Completing the square for a linear-plus-quadratic potential in two dimensions

(a) A particle in two dimensions has H = −∇² + V with V = r² − 4r (ħ²/2m = 1). E₀ is its lowest energy with angular momentum ℓ = 1. Bound E₀ from below by factorizing H, and from above by a trial state.
(b) As in (a), with ℓ = 2.
(c) As in (a), with ℓ = 3.

Bounds are rounded outwards (lower ones down, upper ones up). Gaps, and the percentages by which bounds miss, come from the rounded numbers as printed.

(a) Writing ψ = re^(iθ)f(r) makes f a radial function in 4 dimensions, with ∇²f = f″ + 3f′/r and weight r³.

For real W(r), integrating ‖f′ + Wf‖² by parts gives H = A†A + U, with A = d/dr + W and U = V + div W − W², where div W = W′ + 3W/r (it is enough to treat f that vanish near r = 0). As A†A ≥ 0, E₀ ≥ inf U, and a number lies under U if the difference can be written with no negative term.

With W = ar, U = (1 − a²)r² − 4r + 4a, and inf U is largest near a = 0.372. For W = r/3,
  div W = 4/3 and W² = r²/9
  U = 8r²/9 − 4r + 4/3
  U + 19/6 = 8r²/9 − 4r + 9/2 = (8/9)(r − 9/4)² ≥ 0
so E₀ ≥ −19/6 > −3.17.

Upper bound. The mean energy of any trial state is at least E₀. The state f = e^(−a²r²/2) has ⟨rⁿ⁺²⟩/⟨rⁿ⟩ = (n + 4)/(2a²) and ⟨r⟩ = 3√π/(4a), and kinetic energy 2a². So ⟨H⟩ = 2a² + 2/a² − 3√π/a, which has a minimum near a = 0.632, and a = 2/3 gives E₀ ≤ 8/9 + 9/2 − 9√π/2 = 97/18 − 9√π/2 < −2.58.

So −3.17 ≤ E₀ ≤ −2.58, a gap of 45% of the height above the bottom of the well (1.30). Numerically (uncertified) E₀ ≈ −2.704. On the same scale the lower bound misses it by 36%, and the upper by 9.5%. In the numerical state, ⟨A†A⟩ makes up 18% of E₀ + 19/6 and ⟨U + 19/6⟩ the other 82%.

(b) Writing ψ = r²e^(2iθ)f(r) makes f a radial function in 6 dimensions, with ∇²f = f″ + 5f′/r and weight r⁵.

For real W(r), integrating ‖f′ + Wf‖² by parts gives H = A†A + U, with A = d/dr + W and U = V + div W − W², where div W = W′ + 5W/r (it is enough to treat f that vanish near r = 0).

With W = ar, U = (1 − a²)r² − 4r + 6a, and inf U is largest near a = 0.463. For W = r/2,
  div W = 3 and W² = r²/4
  U = 3r²/4 − 4r + 3
  U + 7/3 = 3r²/4 − 4r + 16/3 = (3/4)(r − 8/3)² ≥ 0
so E₀ ≥ −7/3 > −2.34.

Upper bound. The state f = e^(−a²r²/2) has ⟨rⁿ⁺²⟩/⟨rⁿ⟩ = (n + 6)/(2a²) and ⟨r⟩ = 15√π/(16a), and kinetic energy 3a². So ⟨H⟩ = 3a² + 3/a² − 15√π/(4a), which has a minimum near a = 0.694, and a = 2/3 gives E₀ ≤ 4/3 + 27/4 − 45√π/8 = 97/12 − 45√π/8 < −1.88.

So −2.34 ≤ E₀ ≤ −1.88, a gap of 23% of the height above the bottom of the well (2.04). Numerically (uncertified) E₀ ≈ −1.958. On the same scale the lower bound misses it by 19%, and the upper by 3.8%. In the numerical state, ⟨A†A⟩ makes up 12% of E₀ + 7/3 and ⟨U + 7/3⟩ the other 88%.

(c) Writing ψ = r³e^(3iθ)f(r) makes f a radial function in 8 dimensions, with ∇²f = f″ + 7f′/r and weight r⁷.

For real W(r), integrating ‖f′ + Wf‖² by parts gives H = A†A + U, with A = d/dr + W and U = V + div W − W², where div W = W′ + 7W/r (it is enough to treat f that vanish near r = 0).

With W = ar, U = (1 − a²)r² − 4r + 8a, and inf U is largest near a = 0.525. For W = r/2,
  div W = 4 and W² = r²/4
  U = 3r²/4 − 4r + 4
  U + 4/3 = 3r²/4 − 4r + 16/3 = (3/4)(r − 8/3)² ≥ 0
so E₀ ≥ −4/3 > −1.334.

Upper bound. The state f = e^(−a²r²/2) has ⟨rⁿ⁺²⟩/⟨rⁿ⟩ = (n + 8)/(2a²) and ⟨r⟩ = 35√π/(32a), and kinetic energy 4a². So ⟨H⟩ = 4a² + 4/a² − 35√π/(8a), which has a minimum near a = 0.733, and a = 3/4 gives E₀ ≤ 9/4 + 64/9 − 35√π/6 = 337/36 − 35√π/6 < −0.978.

So −1.334 ≤ E₀ ≤ −0.978, a gap of 12% of the height above the bottom of the well (2.98). Numerically (uncertified) E₀ ≈ −1.0213. On the same scale the lower bound misses it by 10%, and the upper by 1.5%. In the numerical state, ⟨A†A⟩ makes up 12% of E₀ + 4/3 and ⟨U + 4/3⟩ the other 88%.